Relaxation rate of a birth–death process with stimulated and spontaneous emission

A count n = 0, 1, 2, … rises by one at rate b(n) = 6n/(n + 6) + 6(n + 1) (saturating self-activation + stimulated and spontaneous emission) and falls by one at rate d(n) = n(n + 1) + 10n/(n² + 1) (recombination with an excess partner + substrate-inhibited removal). Bound the generator's gap Δ, with no cut-off on n.

Bounds are rounded outwards (lower ones down, upper ones up), and the constant B in Hardy's inequality is rounded up. Percentages come from the printed bounds.

For any observable f, the differences f(n+1) − f(n) decay under a tridiagonal matrix whose row n is −d(n), a(n) = b(n) + d(n+1), −b(n+1). Constants drop out, so its lowest level is Δ. A positive trial vector with successive ratios v(n) gives Chen's Barta-type bound Δ ≥ inf κ(n), κ = a(n) − d(n)/v(n−1) − b(n+1)v(n).
With v = 1, κ = (2n⁷ + 26n⁶ + 82n⁵ − 80n⁴ − 404n³ − 1044n² − 634n + 12)/[(n + 7)(n + 6)(n² + 1)(n² + 2n + 2)], and runs 1/7, −51/14, −1.5, 81/85, 3.24, 5.43, …. Its least value is at n = 1, and gives no bound.

From π(n+1)/π(n) = b(n)/d(n+1), the equilibrium π runs 0.081, 0.069, 0.089, 0.12, 0.13, 0.14, 0.12, 0.095, 0.067, 0.042, 0.024, 0.013, 0.0061, 0.0027, …, with median 5 and peaks at 0 and 5. Hardy's inequality gives Δ ≥ 1/(4B), where B is the largest product of a tail's probability and the resistance Σ1/(πb) between it and the median. From the unrounded π, the largest on each side are 0.0809 × 4.32 for n ≤ 0 and 0.251 × 0.372 for n ≥ 7. So Δ ≥ 1/(4 × 0.35) ≥ 0.714.

To force κ ≥ x, take p(n) = b(n+1)v(n) from the pivots p(n) = a(n) − x − b(n)d(n)/p(n−1). Long values of b, d and a are shown to five digits, but used unrounded:
n | b | d | a | p at x = 2.57, rounded down | at 2.58, up
0 | 6 | 0 | 13 | 10.43 | 10.42
1 | 90/7 | 7 | 160/7 | 11.658 | 11.64
2 | 19.5 | 10 | 34.5 | 15.203 | 15.168
3 | 26 | 15 | 822/17 | 20.13 | 20.061
4 | 32.4 | 380/17 | 4181/65 | 25.775 | 25.642
5 | 426/11 | 415/13 | 82.349 | 31.814 | 31.556
6 | 45 | 1614/37 | 102.4 | 38.128 | 37.614
7 | 666/13 | 57.4 | 1618/13 | 44.765 | 43.702
8 | 402/7 | 952/13 | 148.53 | 52.009 | 49.714
9 | 63.6 | 3735/41 | 174.59 | 60.62 | 55.468
10 | 69.75 | 110.99 | 202.65 | 72.375 | 60.504
11 | 1290/17 | 8107/61 | 232.71 | 90.797 | 63.449
12 | 82 | 4548/29 | 4501/17 | – | 59.505
13 | 1674/19 | 3107/17 | 298.82 | – | 25.628
14 | 94.2 | 210.71 | 334.86 | – | −442.21
As p(11) ≥ b(12), continue with v = 1. Then κ(12 + j) − 2.57 ≥ (200j⁷ + 19143j⁶ + 777841j⁵ + 17391333j⁴ + 231050499j³ + 1823510434j² + 7912650250j + 14552262900)/[100(j + 19)(j + 18)(j² + 26j + 170)(j² + 24j + 145)] ≥ 0, so Δ ≥ 2.57. The pivot −442.21 shows that a finite block has a level at or below 2.58, so Δ ≤ 2.58.

The same two tests, with x optimized:
pivots kept | tail v | Δ ≥ | Δ ≤ | width over the best upper bound | seconds
3 | 1 | none | 5.00 | – | 0.4
5 | 1 | 0.627 | 3.40 | 108% | 0.4
8 | 1 | 2.37 | 2.75 | 15% | 0.4
10 | 1 | 2.546 | 2.626 | 3.1% | 0.4
13 | 1 | 2.5769 | 2.5828 | 0.23% | 0.4
15 | 1 | 2.57827 | 2.57908 | 0.031% | 0.4
18 | 1 | 2.57843 | 2.57847 | 0.0016% | 0.4

So 2.57843 ≤ Δ ≤ 2.57847, a width of 0.0016% of the upper bound. Hardy reaches 28% of that bound. The test function n has ⟨b⟩/Var n ≈ 36.2/7.88, about 1.78 times that bound (uncertified).